Young-diagram inequalities for an SU(4) strip with three sites and six squares per cell

For each n ∈ ℤ, the sites aₙ, bₙ and cₙ have four states (colours), P swaps two sites, and

H = Σₙ [3 [P(aₙ, bₙ) + P(aₙ, aₙ₊₁) + P(bₙ, bₙ₊₁)] + 4 [P(aₙ, cₙ) + P(bₙ, cₙ₊₁) + P(cₙ, bₙ₊₁)]].

Bound the ground-state energy per cell, e, in exact rationals.

Bounds are rounded outwards (lower ones down, upper ones up), but values after ≈ are rounded to the nearest. The gap and percentages come from the printed bounds.

Averaged over n, let x = ⟨P(aₙ, bₙ)⟩, y = ⟨P(aₙ, cₙ)⟩, z = ⟨P(aₙ, aₙ₊₁)⟩, u = ⟨P(bₙ, bₙ₊₁)⟩ and v = ⟨P(bₙ, cₙ₊₁) + P(cₙ, bₙ₊₁)⟩/2, so that e = 3x + 4y + 3z + 3u + 8v. A block here is two groups of sites, with one coupling inside each and one between them. The sum P(A) of all swaps in a group equals Σ(column − row) over the boxes of its Young diagram, which has at most four rows and is written by row lengths. The swaps across are P(A; B) = P(A ∪ B) − P(A) − P(B), and α⊗β → γ gives the diagrams of A, B and A ∪ B. A block's lowest level, averaged over its images under the lattice's symmetries, is a linear inequality on the means, and a linear program combines these.

Single bonds give x ≥ −1, y ≥ −1, z ≥ −1, u ≥ −1 and v ≥ −1, so e ≥ −3 − 4 − 3 − 3 − 8 = −21. Such blocks of three or four gain nothing in x, y, z, u and v alone.

Blocks of five sites:
- P(a₁, b₂, c₂, a₃; a₂) is least for [211]⊗[1] → [2111], at −5 + 2 = −3, so x + y + 2z ≥ −3 (the last optimum had −4).
- P(b₁, a₂, b₃; b₂, c₂) is least for [21]⊗[11] → [2111], at −5 − 0 + 1 = −4, so x + y + 2u + 2v ≥ −4 (was −6).
Then e = (3/2)(x + y + 2z) + (3/2)(x + y + 2u + 2v) + y + 5v ≥ −9/2 − 6 − 1 − 5 = −33/2 = −16.5. An optimal point is x = −1/2, y = −1, z = −3/4, u = −1/4, v = −1. Such blocks of six gain nothing in x, y, z, u and v alone.

Bring in the uncoupled p = ⟨P(aₙ, bₙ₊₁) + P(bₙ, aₙ₊₁)⟩/2, which must cancel in the end:
- 2P(b₁, c₁, a₂; a₁, b₂) − P(a₁, b₂) is least for [111]⊗[2] → [2111], at 2(−5 + 3 − 1) − 1 = −7, tied with [21]⊗[11] → [2111] and [21]⊗[2] → [221], so 4x + 2y + 2z + 2u + 2v − p ≥ −7.
- P(a₁, b₁, b₂, c₂, a₃; a₂) is least for [221]⊗[1] → [2211], at −5 + 2 = −3, tied with [311]⊗[1] → [3111], so x + y + 2z + p ≥ −3.
- P(b₁, c₁, a₂, b₃, c₃; b₂) is least for [221]⊗[1] → [2211], at −5 + 2 = −3, tied with [311]⊗[1] → [3111], so x + 2u + 2v ≥ −3.
- 2P(a₁, b₂; c₁) − P(a₁, b₂) is least for [11]⊗[1] → [111], at 2(−3 + 1) − (−1) = −3, tied with [2]⊗[1] → [21], so 2y + 2v − p ≥ −3.
Then e = (1/18)(4x + 2y + 2z + 2u + 2v − p) + (4/3)(x + y + 2z + p) + (13/9)(x + 2u + 2v) + (23/18)(2y + 2v − p) + (2/9)z + (22/9)v ≥ −7/18 − 4 − 13/3 − 23/6 − 2/9 − 22/9 = −137/9 ≈ −15.2222. An optimal point is x = −1/3, y = −5/9, z = −1, u = −1/3, v = −1, p = −1/9.

Bring in the uncoupled q = ⟨P(aₙ, aₙ₊₂)⟩ and r = ⟨P(bₙ, bₙ₊₂)⟩, which must cancel in the end:
- P(b₁, c₁, a₂, a₃; a₁, b₂) is least for [211]⊗[2] → [2211], at −5 + 2 − 1 = −4, tied with [22]⊗[11] → [2211], [22]⊗[2] → [222] and [31]⊗[11] → [3111], so 2x + y + z + u + v + p + q ≥ −4.
- P(b₁, b₂, c₂, a₃; a₂, b₃) is least for [211]⊗[2] → [2211], at −5 + 2 − 1 = −4, tied with [22]⊗[11] → [2211], [22]⊗[2] → [222] and [31]⊗[11] → [3111], so 2x + y + z + u + v + p + r ≥ −4.
- 3P(b₁, a₂, b₃; b₂, c₂) + P(b₁, a₂, b₃) is least for [111]⊗[2] → [2111], at 3(−5 + 3 − 1) + (−3) = −12, tied with [21]⊗[11] → [2111], so 3x + 3y + 6u + 6v + 2p + r ≥ −12.
- 3P(b₁, a₂, b₃; c₂) − P(b₁, a₂, b₃) is least for [111]⊗[1] → [1111], at 3(−6 + 3) − (−3) = −6, tied with [21]⊗[1] → [211] and [3]⊗[1] → [31], so 3y + 6v − 2p − r ≥ −6.
- 2P(a₁, a₃; a₂) − P(a₁, a₃) is least for [11]⊗[1] → [111], at 2(−3 + 1) − (−1) = −3, tied with [2]⊗[1] → [21], so 4z − q ≥ −3.
- P(b₁, c₁, a₃, b₃, c₃; b₂) is least for [221]⊗[1] → [2211], at −5 + 2 = −3, tied with [311]⊗[1] → [3111], so 2u + 2v + p ≥ −3.
Then e = (5/11)(2x + y + z + u + v + p + q) + (8/11)(2x + y + z + u + v + p + r) + (7/66)(3x + 3y + 6u + 6v + 2p + r) + (7/22)(x + 2u + 2v) + (5/6)(3y + 6v − 2p − r) + (5/11)(4z − q) + (3/11)(2u + 2v + p) ≥ −20/11 − 32/11 − 14/11 − 21/22 − 5 − 15/11 − 9/11 = −311/22 ≈ −14.1364. An optimal point is x = −2/33, y = −8/11, z = −61/66, u = −23/33, v = −17/22, p = −2/33, q = −23/33, r = −23/33.

All two-group blocks of up to six among nine consecutive sites (ordered a₁, b₁, c₁, a₂, …), with 18 unknowns, give e ≥ −13.9637 from 15 inequalities, a separate certificate that is not printed. The uncoupled p, q and r were picked with hindsight, by trying subsets of the means in this program's certificate.

From above, take products of antisymmetrized blocks. A swap is −1 inside one, and between blocks its mean is the chance of equal colours. Periods of 1, 2, 3 and 4 cells were searched.
- Single sites, repeated every two cells: give colour 1 to a₁, b₂, c₂ and colour 2 to b₁, c₁, a₂. Then x = 0, y = 0, z = 0, u = 0 and v = 0, so e ≤ 0.
- Pairs, repeated every four cells: antisymmetrize a₁a₂ in colours {1, 2}, b₁c₂ in colours {3, 4}, c₁b₂ in colours {3, 4}, a₃a₄ in colours {3, 4}, b₃c₄ in colours {1, 2} and c₃b₄ in colours {1, 2}. Then x = 0, y = 0, z = (−2×1 + 2×0)/4 = −1/2, u = (2×1/2 + 2×0)/4 = 1/4 and v = (−4×1 + 4×0)/8 = −1/2, so e ≤ −19/4 = −4.75.
- Up to four sites, repeated every four cells: antisymmetrize a₁b₁a₂c₂ in a singlet, c₁b₂a₃c₃ in a singlet and b₃a₄b₄c₄ in a singlet. Then x = (−2×1 + 2×1/4)/4 = −3/8, y = (1/4 − 3×1)/4 = −11/16, z = (−1 + 3×1/4)/4 = −1/16, u = (3×1/4 − 1)/4 = −1/16 and v = (−4×1 + 4×1/4)/8 = −3/8, so e ≤ −29/4 = −7.25.

Numerically, weighted clusters of 8 sites certify e ≥ −13.072 (0.8 s for the best cluster tried), and a matrix-product state of bond dimension 32 certifies e ≤ −8.974 (15 s). The gap between the rational bounds −13.9637 (from all two-group blocks) and −29/4 is 6.71, about 47% of the best upper bound's depth below the infinite-temperature energy of 5.25.

The matrix-product state has x = −0.399, y = −0.659, z = −0.357, u = −0.245, v = −0.417, p = 0.111, q = 0.217 and r = 0.160 (uncertified).

With coupling J on the y and v bonds, e = 3x + Jy + 3z + 3u + 2Jv. Leaving out the uncoupled pairs, the inequalities above give:

J | optimal x, y, z, u, v | e ≥
0 to 3/2 | −1, 0, −1, −1, 0 | −9
3/2 to 12 | 0, −1, −1, −1/2, −1 | −9/2 − 3J